Rydberg blockade on a line of 11, at detuning Δ = −1

11 atoms are numbered along a line, and neighbours are blockaded. No such pair may be doubly excited. In units of half the Rabi frequency, H = −Σ σˣᵢ − Δk on the allowed configurations, where k counts excited atoms and Δ = −1. Bound the lowest energy E₀.

Bounds, including those on Hψ/ψ, ⟨k⟩ and the cliques' levels, are rounded outwards (lower ones down, upper ones up). Widths come from the printed bounds.

Keeping the blockade only inside the cliques {1,2}, {3,4}, {5}, {6,7}, {8,9}, {10,11} enlarges the space, which can only lower the energy. Each clique is then a superatom whose drive grows as √size, with lowest level −(−1 + √(1 + 4×2))/2 = −1 and −(−1 + √(1 + 4×1))/2 > −0.619, so E₀ ≥ −5×1 − 0.619 = −5.619.

Off-diagonal elements are ≤ 0, so E₀ ≥ min Hψ/ψ for any ψ > 0 (Barta). The N(k) configurations with k excitations leave at most F(k) atoms free to be excited. Take ψ = 0.52ᵏ. Then Hψ/ψ (last column) is lowest for an excited set that leaves the most free:
k | N | such a set | its free atoms | F | −k/0.52 + k − 0.52F ≥
0 | 1 | {} | {1…11} | 11 | −5.72
1 | 11 | {1} | {3…11} | 9 | −5.61
2 | 45 | {1,3} | {5…11} | 7 | −5.49
3 | 84 | {1,3,5} | {7…11} | 5 | −5.37
4 | 70 | {1,3,5,7} | {9,10,11} | 3 | −5.26
5 | 21 | {1,3,5,7,9} | {11} | 1 | −5.14
6 | 1 | {1,3,5,7,9,11} | {} | 0 | −5.54
So this ψ gives E₀ ≥ −5.72. From above, ψ = 0.45ᵏ weights the rows by N×0.2025ᵏ, mostly k = 0 (17.0%), k = 1 (37.8%), k = 2 (31.3%), k = 3 (11.8%) and k = 4 (2.0%). The unrounded weights give ⟨k⟩ ≥ 1.444, so E₀ ≤ −(−1 + 2/0.45)⟨k⟩ ≤ −4.97.

Now let ψ be any function of k. Barta gives E₀ ≥ −5.51 if every ratio r(k) = ψ(k+1)/ψ(k) has F(k)r(k) ≤ 5.51 + k − k/r(k−1). Rounding each down:
  r(0) = 5.51/11 → 0.5
  r(1) = (5.51 + 1 − 1/0.5)/9 → 0.501
  r(2) = (5.51 + 2 − 2/0.501)/7 → 0.502
  r(3) = (5.51 + 3 − 3/0.502)/5 → 0.506
  r(4) = (5.51 + 4 − 4/0.506)/3 → 0.534
  r(5) = (5.51 + 5 − 5/0.534)/1 → 1.146
and finally 5.51 + 6 − 6/1.146 ≈ 6.3 ≥ 0. This is a tridiagonal eigenproblem with squared off-diagonals (k+1)F(k) = 11, 18, 21, 20, 15, 6. Rayleigh's upper bound replaces F(k) by its mean (k+1)N(k+1)/N(k), giving 11, 2²×45/11 ≈ 16.4, 3²×84/45 ≈ 16.8, 4²×70/84 ≈ 13.3, 5²×21/70 ≈ 7.50, 6²×1/21 ≈ 1.71.

Or each excited atom brings its own factor:
atoms | neighbours | factor | true occupation ≈
1, 11 | 1: {2} | 0.52 | 0.20
2, 10 | 2: {1,3} | 0.48 | 0.11
3, 9 | 3: {2,4} | 0.52 | 0.14
4, 8 | 4: {3,5} | 0.48 | 0.13
5, 7 | 5: {4,6} | 0.52 | 0.13
6 | 6: {5,7} | 0.48 | 0.13
Of the 233 configurations, none is worse than the first of these three:
  {1,3,5,7,9,11} excited, none free: 6 − 6/0.52 ≥ −5.539
  none excited, all free: −6×0.52 − 5×0.48 ≥ −5.520
  {1} excited, {3…11} free: 1 − 1/0.52 − 5×0.52 − 4×0.48 ≥ −5.444
So E₀ ≥ −5.539, against −5.72 with one factor.

Barta's and Rayleigh's bounds, each optimized separately, with parameters counted after symmetry and widths relative to the 5.0007 that driving provably gains:
  ψ(k), from the two tridiagonal eigenvalues (6 parameters): [−5.5002, −4.9805], 10%
  a factor per excited atom (6 parameters): [−5.5076, −4.9952], 10%
  × a function of k (11 parameters): [−5.2550, −4.9961], 5.2%
  × a factor per free atom (16 parameters): [−5.0143, −5.0006], 0.27%
  eigenvector (all 233 configurations): [−5.0008, −5.0007]

Eigenvectors also give E₀ ≥ −4.6385 at Δ = −1.25 and −5.4053 at −0.75. By concavity in Δ, the ground state's ⟨k⟩ lies between 4(5.0007 − 4.6385) = 1.4488 and 4(5.4053 − 5.0007) = 1.6184.